Casimir bounds for a Heisenberg magnet on an infinite decorated chain of three sites per cell

Site i has spin sᵢ and spin vector Sᵢ (ħ = 1). H is the sum of h over all shifts of the site numbers by multiples of 3. Enclose the ground-state energy per cell, e₀, for
  (a) h = S₁·S₂ + 3S₁·S₄ + S₂·S₃, with spin 2 on site 1; 1 on site 2; 3/2 on site 3
  (b) h = S₁·S₂ + 3S₁·S₄ + 4S₂·S₃, with all spins 1/2
  (c) h = S₁·S₂ + S₁·S₄ + 2S₂·S₃, with all spins 3/2

(a) Giving each term its own lowest eigenvalue, e₀ ≥ −47/2. Larger blocks can do better, and the addition of angular momenta solves some of them. Translates of a term count as the same term.

If the spins of two groups of sites add up to p ≥ q, the scalar product of their spin vectors is at least −q(p + 1). Allowing stars (a site with some of its neighbours), write h as the sum of the left sides in
  S₂·S₃ ≥ −1·(5/2) = −5/2
  (1/2)S₄·(S₁ + S₇) ≥ −(1/2)·2·5 = −5
  S₄·(S₁ + S₅ + S₇) ≥ −2·6 = −12
The shared terms add up: (1/2)·2 + 1·2 = 3 for S₁·S₄. So e₀ ≥ −39/2 = −19.5.

For an upper bound, take coherent spins in a plane, with sites 1 to 3 at 0°, 180°, 0°, turning by 180° per cell. Each bond gives its coupling times sᵢsⱼ times a cosine. Leaving out any zeros, ⟨h⟩ = 2·(−1) + 12·(−1) + (3/2)·(−1) = −31/2 = −15.5.

Hence −19.5 ≤ e₀ ≤ −15.5, a gap of 26% of the trial energy's depth below the spectrum's mean (at 0).

(b) Term by term, e₀ ≥ −6.

Allowing stars, write h as the sum of the left sides in
  4S₂·S₃ ≥ −4·(1/2)·(3/2) = −3
  (1/2)S₄·(S₁ + S₇) ≥ −(1/2)·(1/2)·2 = −1/2
  S₄·(S₁ + S₅ + S₇) ≥ −(1/2)·(5/2) = −5/4
Here (1/2)·2 + 1·2 = 3 for S₁·S₄. So e₀ ≥ −19/4 = −4.75.

For an upper bound, take the state, repeated every six sites, with
  the singlets S₁·S₄ = S₂·S₃ = S₅·S₆ = −3/4
A bond between separate factors of the state gives ⟨Sᵢᶻ⟩⟨Sⱼᶻ⟩. Two cells give e₀ ≤ [3·(−3/4) + 4·(−3/4) + 4·(−3/4)]/2 = −33/8 = −4.125.

Hence −4.75 ≤ e₀ ≤ −4.125, a gap of 15% of the trial energy's depth below the spectrum's mean (at 0). A ring of 12 sites gives −4.526 (uncertified).

(c) Term by term, e₀ ≥ −15.

Allowing stars, write h as the sum of the left sides in
  (3/2)S₂·S₃ ≥ −(3/2)·(3/2)·(5/2) = −45/8
  (1/2)S₄·(S₁ + S₅ + S₇) ≥ −(1/2)·(3/2)·(11/2) = −33/8
  (1/2)S₂·(S₁ + S₃) ≥ −(1/2)·(3/2)·4 = −3
Here 3/2 + 1/2 = 2 for S₂·S₃; (1/2)·2 = 1 for S₁·S₄; 1/2 + 1/2 = 1 for S₁·S₂. So e₀ ≥ −51/4 = −12.75.

For an upper bound, take the state, repeated every six sites, with
  S₁ + S₃ (spin 3) and S₂ coupled to spin 3/2 down, with scalar product −6 and ⟨S₁ᶻ⟩ = ⟨S₃ᶻ⟩ = −6/5, ⟨S₂ᶻ⟩ = 9/10
  S₅ and S₄ + S₆ (spin 3) coupled to spin 3/2 up, with scalar product −6 and ⟨S₄ᶻ⟩ = ⟨S₆ᶻ⟩ = 6/5, ⟨S₅ᶻ⟩ = −9/10
In a group of sites at its largest spin p, Sᵢ acts as sᵢ/p times the group's spin, and an inner bond gives sᵢsⱼ. The moments follow from a rule: if spins p and q are coupled to total spin S with Sᶻ = S, the first has the mean z component [S(S+1) + p(p+1) − q(q+1)]/(2S + 2). Two cells give e₀ ≤ [−3 + (−6/5)·(6/5) + 2·(−3) − 3 + (6/5)·(−6/5) + 2·(−3)]/2 = −10.44.

Hence −12.75 ≤ e₀ ≤ −10.44, a gap of 22% of the trial energy's depth below the spectrum's mean (at 0).